Be³⁺, 0.9 bohr off the centre of a cavity of radius 1: a lower bound from the local energy, built term by term

An electron moves at distance a from a nucleus A of charge 4, fixed on the z axis at z = −0.45. Its distance from the point B on that axis at z = 0.45 is b, and a hard wall confines it to b ≤ 1. E is the ground-state energy. In atomic units
  H = −∇²/2 + V, with V = −4/a.
A large variational calculation gives E ≈ −0.45762 (computed). The task is to prove a lower bound without a basis set.

The configurations are |a − b| ≤ 0.9 ≤ a + b with b ≤ 1. Let c = (a² + b² − 0.81)/(2ab), the cosine of the angle between the directions to A and B. The lowest state is unique and has no nodes, so it is a function of a and b. With Δ = ∇²,
  |∇a|² = 1, |∇b|² = 1, ∇a·∇b = c, Δa = 2/a, Δb = 2/b.

The local energy of φ = exp(−S) is
  W = Hφ/φ = V + ΔS/2 − |∇S|²/2.
For any state ψ of this form, integration by parts gives ⟨ψ|H − W|ψ⟩ = ∫|∇ψ − ψ∇φ/φ|²/2 ≥ 0, so E ≥ inf W (Barta's inequality). Here S must be finite inside the region. It may have cusps, but no kink across a surface, which would add a delta function to W. W is concave in the coefficients of S, so optimizing them is a convex problem with one constraint for each configuration, and only a few constraints are active. Adding a multiple of f to S changes W at the rate Δf/2 − ∇S·∇f. It can raise the best bound by at most its coefficient times the sum of these rates, weighted by the active constraints' Lagrange multipliers. Limits are for ε → 0⁺. Where W diverges, the constraint is that its leading coefficient is not negative, and the rates are those of that coefficient. The rates use the printed coefficients. Multipliers and optimized values are only computed. The multipliers add up to 1, apart from those where W diverges, and negligible ones are left out. “Proved” means that W ≥ the bound, with its denominators cleared, was verified rigorously for all configurations by Bernstein subdivision. Proved bounds are rounded down, and the gaps and their percentages come from the bounds and E as printed.

Start with S = αa + β ln(1 − b²), for which
  W = (α − 4)/a − α²/2 − 3β/(1 − b²) + 2αβbc/(1 − b²) − 2(β² + β)b²/(1 − b²)².
With β = 0 and α = 4, E ≥ −8 is proved, which leaves a gap of 7.5 to the computed E.
W is then constant, so every configuration is active.

Each new term comes from a scan of simple ones, with constants sized from the variational wave function. Every candidate in turn is added, with all the coefficients roughly optimized, and one is picked by how much of the gap it closes, with a penalty for a long Δf. The other candidates shown are sampled afterwards, favouring those that gain, but leaving out any that beat it or nearly tie. Pairs of the candidates shown are tried too, though some may be skipped. A pair is kept only if it looks clearly better than those tried that include the term picked and have no tiny coefficient. The search also tries dropping a term that it added earlier, or changing any constant in it. These tries are reported only when they are adopted.

Round 1. About 35 candidates are tried for a term γf, including these:
  f = ab⁴, Δf = 20ab² + 2b⁴/a + 8b³c.
  f = a³b², Δf = 6a³ + 12ab² + 12a²bc.
  f = a²/(2 + a²), Δf = −4(a² − 6)/(2 + a²)³.
  f = ln(2 + a²), Δf = 6/(2 + a²) − 4a²/(2 + a²)².
  f = a²/(0.2 + a), Δf = 6/(0.2 + a) − 6a/(0.2 + a)² + 2a²/(0.2 + a)³.
  f = a⁴, Δf = 20a².
  f = ln(1 + a² − b²), Δf = −81/(25(1 + a² − b²)²).
With all the coefficients optimized again:
  f | best γ | bound
  ab⁴ | no gain (meaning under about 1% of what is left to gain)
  a³b² | no gain
  a²/(2 + a²) | −5.8 | −4.0
  ln(2 + a²) | −3.5 | −3.4
  a²/(0.2 + a) | −4.5 | −2.8
  a⁴ | −0.43 | −5.5
  ln(1 + a² − b²) | −0.38 | −7.3
Keep a²/(0.2 + a), so that S = αa + β ln(1 − b²) + γa²/(0.2 + a).
With γ = −4, β = −0.61 and α = 6.1, E ≥ −3 is proved, which leaves a gap of 2.5.
At the optimum, the active constraints are:
  (1) a = 0.435, b = 0.465 (between A and B): multiplier 0.68
  (2) a = 1.44, b = 0.54 (on the axis, on the side of B): multiplier 0.27
  (3) a = 0.044, b = 0.944 (on the axis, on the side of A): multiplier 0.05
Constraint (2) lies on a = 0.9 + b, where
  W = −3β/(1 − b²) − 2βb²/(1 − b²)² + 3γ/(1.1 + b) − 3γ(9 + 10b)/(10(1.1 + b)²) + γ(9 + 10b)²/(100(1.1 + b)³) + 10(α − 4)/(9 + 10b) − (α − 2βb/(1 − b²) + 0.2γ(9 + 10b)/(1.1 + b) − 0.01γ(9 + 10b)²/(1.1 + b)²)²/2.

Round 2. About 35 candidates are tried for a term δf, including these:
  f = ln(6 + a² − b²), Δf = −81/(25(6 + a² − b²)²).
  f = a²/(2 + a²).
  f = ln(1 + a² − b²).
  f = a(a² − b²), Δf = 6a − 2b²/a − 4bc.
With all the coefficients optimized again:
  f | rates at (1), (2), (3) | weighted sum | best δ | bound
  ln(6 + a² − b²) | −0.58, −0.74, 5.3 | −0.33 | −2.3 | −2.29
  a²/(2 + a²) | 0.46, −0.96, 0.82 | 0.095 | 0.49 | −2.82
  ln(1 + a² − b²) | −5.0, −2.2, 120 | 2.0 | 0.24 | −2.48
  a(a² − b²) | 0.40, −10, −7.1 | −2.8 | −0.54 | −2.47
Keep ln(6 + a² − b²), so that S = αa + β ln(1 − b²) + γa²/(0.2 + a) + δ ln(6 + a² − b²).
With δ = −2, γ = −4, β = −0.51 and α = 6.5, E ≥ −2.38 is proved, which leaves a gap of 1.9.
At the optimum, the active constraints are:
  (1) a = 0.49, b = 0.64 (on the side of A): multiplier 0.78
  (2) a = 1.4, b = 0.5 (on the axis, on the side of B): multiplier 0.17
  (3) a = 0.045, b = 0.945 (on the axis, on the side of A): multiplier 0.05

Round 3. About 35 candidates are tried for a term ηf, including these:
  f = ln(1.5 + a² − b²), Δf = −324/(25(3 + 2a² − 2b²)²).
  f = b⁴/(0.2 + a), Δf = 20b²/(0.2 + a) − 2b⁴/(a(0.2 + a)²) − 8b³c/(0.2 + a)² + 2b⁴/(0.2 + a)³.
  f = ln(1 + a² − b²).
  f = a⁴.
  f = b², Δf = 6.
  f = ab, Δf = 2a/b + 2b/a + 2c. It makes εW → 9η/10 at a = 0.9 + ε, b = ε, so η ≥ 0.
With all the coefficients optimized again:
  f | rates at (1), (2), (3) | weighted sum | best η | bound
  ln(1.5 + a² − b²) | −1.6, −1.7, 40 | 0.46 | 1.9 | −1.74
  b⁴/(0.2 + a) | 5.7, 0.57, −270 | −9.0 | −0.16 | −1.41
  ln(1 + a² − b²) | −3.4, −2.1, 110 | 2.5 | 0.44 | −1.25
  a⁴ | 1.4, −11, 0.015 | −0.78 | no gain
  b² | 1.84, 0.224, −25.1 | 0.22 | no gain
  ab | 0.025, −1.1, 7.3 | 0.20 | no gain
Keep ln(1 + a² − b²), so that S = αa + β ln(1 − b²) + γa²/(0.2 + a) + δ ln(6 + a² − b²) + η ln(1 + a² − b²).
With η = 0.44, δ = −3.3, γ = −4, β = −0.96 and α = 6.1, E ≥ −1.28 is proved, which leaves a gap of 0.82.
At the optimum, the active constraints are:
  (1) a = 0.39, b = 0.67 (on the side of A): multiplier 0.8
  (2) a = 1.39, b = 0.83 (on the side of B): multiplier 0.18
  (3) a = 0.04, b = 0.94 (on the axis, on the side of A): multiplier 0.02

Round 4. About 30 candidates are tried for a term ζf, including these:
  f = a²b², Δf = 6a² + 6b² + 8abc.
  f = b²/(0.2 + a), Δf = 6/(0.2 + a) − 2b²/(a(0.2 + a)²) − 4bc/(0.2 + a)² + 2b²/(0.2 + a)³.
  f = a³b².
  f = ab², Δf = 6a + 2b²/a + 4bc.
With all the coefficients optimized again:
  f | rates at (1), (2), (3) | weighted sum | best ζ | bound
  a²b² | 0.54, −21, 1.7 | −3.3 | −0.039 | −1.18
  b²/(0.2 + a) | 4.9, −4.1, −230 | −1.4 | −0.10 | −1.13
  a³b² | 0.54, −32, 0.16 | −5.3 | −0.028 | −1.19
  ab² | 0.38, −13, 9.9 | −1.8 | −0.049 | −1.18
Keep b²/(0.2 + a), so that S = αa + β ln(1 − b²) + γa²/(0.2 + a) + δ ln(6 + a² − b²) + η ln(1 + a² − b²) + ζb²/(0.2 + a).
With ζ = −0.1, η = 0.33, δ = −4, γ = −1.6, β = −0.949 and α = 3.92, E ≥ −1.15 is proved, which leaves a gap of 0.69.
At the optimum, the active constraints are:
  (1) a = 0.32, b = 0.63 (on the side of A): multiplier 0.52
  (2) a = 1.02, b = 0.76 (on the side of B): multiplier 0.46
  (3) a = 0.043, b = 0.943 (on the axis, on the side of A): multiplier 0.02

Round 5. About 30 candidates are tried for a term κf, including these:
  f = ab².
  f = a(a² − b²).
  f = ln(2 + a²).
  f = ln(1.5 + a² − b²).
One more from the sample is left out, because its weighted sum of rates is unreliable.
With all the coefficients optimized again:
  f | rates at (1), (2), (3) | weighted sum | best κ | bound
  ab² | 0.81, −5.0, 6.8 | −1.7 | −0.21 | −0.98
  a(a² − b²) | 0.81, −0.20, −6.6 | 0.20 | no gain
  ln(2 + a²) | 1.1, −1.7, 0.79 | −0.19 | −0.92 | −1.04
  ln(1.5 + a² − b²) | −1.6, −0.53, 44 | −0.20 | −0.62 | −1.01
Keep ab², so that S = αa + β ln(1 − b²) + γa²/(0.2 + a) + δ ln(6 + a² − b²) + η ln(1 + a² − b²) + ζb²/(0.2 + a) + κab².
With κ = −0.2, ζ = −0.2, η = 0.3, δ = −5, γ = 0.9, β = −0.996 and α = 1.8, E ≥ −1 is proved, which leaves a gap of 0.54.
At the optimum, the active constraints are:
  (1) a = 0.75, b = 0.65 (on the side of B): multiplier 0.74
  (2) a = 0.24, b = 0.66 (between A and B): multiplier 0.19
  (3) a = 1.14, b = 0.24 (on the axis, on the side of B): multiplier 0.06
  (4) a = 0.044, b = 0.944 (on the axis, on the side of A): multiplier 0.01
  (5) a = 0.1, b = 1 − ε (at the wall, on the axis, on the side of A): ε²W → −β²/2 − β/2, multiplier 2.7

Round 6. The term a²/(0.2 + a) now adds little, as the others alone can reach −0.98.
Drop it, so that S = αa + β ln(1 − b²) + δ ln(6 + a² − b²) + η ln(1 + a² − b²) + ζb²/(0.2 + a) + κab².
With κ = −0.2, ζ = −0.17, η = 0.33, δ = −4.8, β = −1 and α = 2.6, E ≥ −1.01 is proved, which leaves a gap of 0.55.
At the optimum, the active constraints are:
  (1) a = 0.75, b = 0.63 (on the side of B): multiplier 0.81
  (2) a = 0.26, b = 0.64 (between A and B): multiplier 0.18
  (3) a = 0.043, b = 0.943 (on the axis, on the side of A): multiplier 0.01
  (4) a = 0.1, b = 1 − ε (at the wall, on the axis, on the side of A): ε²W → −β²/2 − β/2, multiplier 2.8

Round 7. About 30 candidates are tried for a term γf, including these:
  f = a⁴.
  f = ln(1.5 + a² − b²).
  f = a², Δf = 6.
  f = ln(0.5 + a²), Δf = 6/(0.5 + a²) − 4a²/(0.5 + a²)².
  f = b⁶, Δf = 42b⁴.
With all the coefficients optimized again:
  f | rates at (1), (2), (3), (4) | weighted sum | best γ | bound
  a⁴ | 1.9, 0.63, 0.013, 0 | 1.7 | 0.027 | −0.95
  ln(1.5 + a² − b²) | −0.62, −2.1, 46, 0 | −0.42 | −0.72 | −0.88
  a² | −0.32, 2.7, 1.5, 0 | 0.24 | 0.068 | −0.97
  ln(0.5 + a²) | −1.3, 4.3, 3.0, 0 | −0.25 | −0.18 | −0.96
  b⁶ | 1.8, 3.9, −60, 0 | 1.6 | 0.086 | −0.91
Keep ln(1.5 + a² − b²), so that S = αa + β ln(1 − b²) + δ ln(6 + a² − b²) + η ln(1 + a² − b²) + ζb²/(0.2 + a) + κab² + γ ln(1.5 + a² − b²).
With γ = −0.7, κ = −0.12, ζ = −0.18, η = 0.47, δ = −3.04, β = −1 and α = 2.53, E ≥ −0.9 is proved, which leaves a gap of 0.44.

In all, S = 2.53a − ln(1 − b²) − 3.04 ln(6 + a² − b²) + 0.47 ln(1 + a² − b²) − 0.18b²/(0.2 + a) − 0.12ab² − 0.7 ln(1.5 + a² − b²)
gives E ≥ −0.9. The gap is 5.9% of the first one. Optimized, all the terms give −0.88, and leaving out one that was added earlier would give:
  without ln(6 + a² − b²): −1.26
  without ln(1 + a² − b²): −1.45
  without b²/(0.2 + a): −4.5
  without ab²: −1.04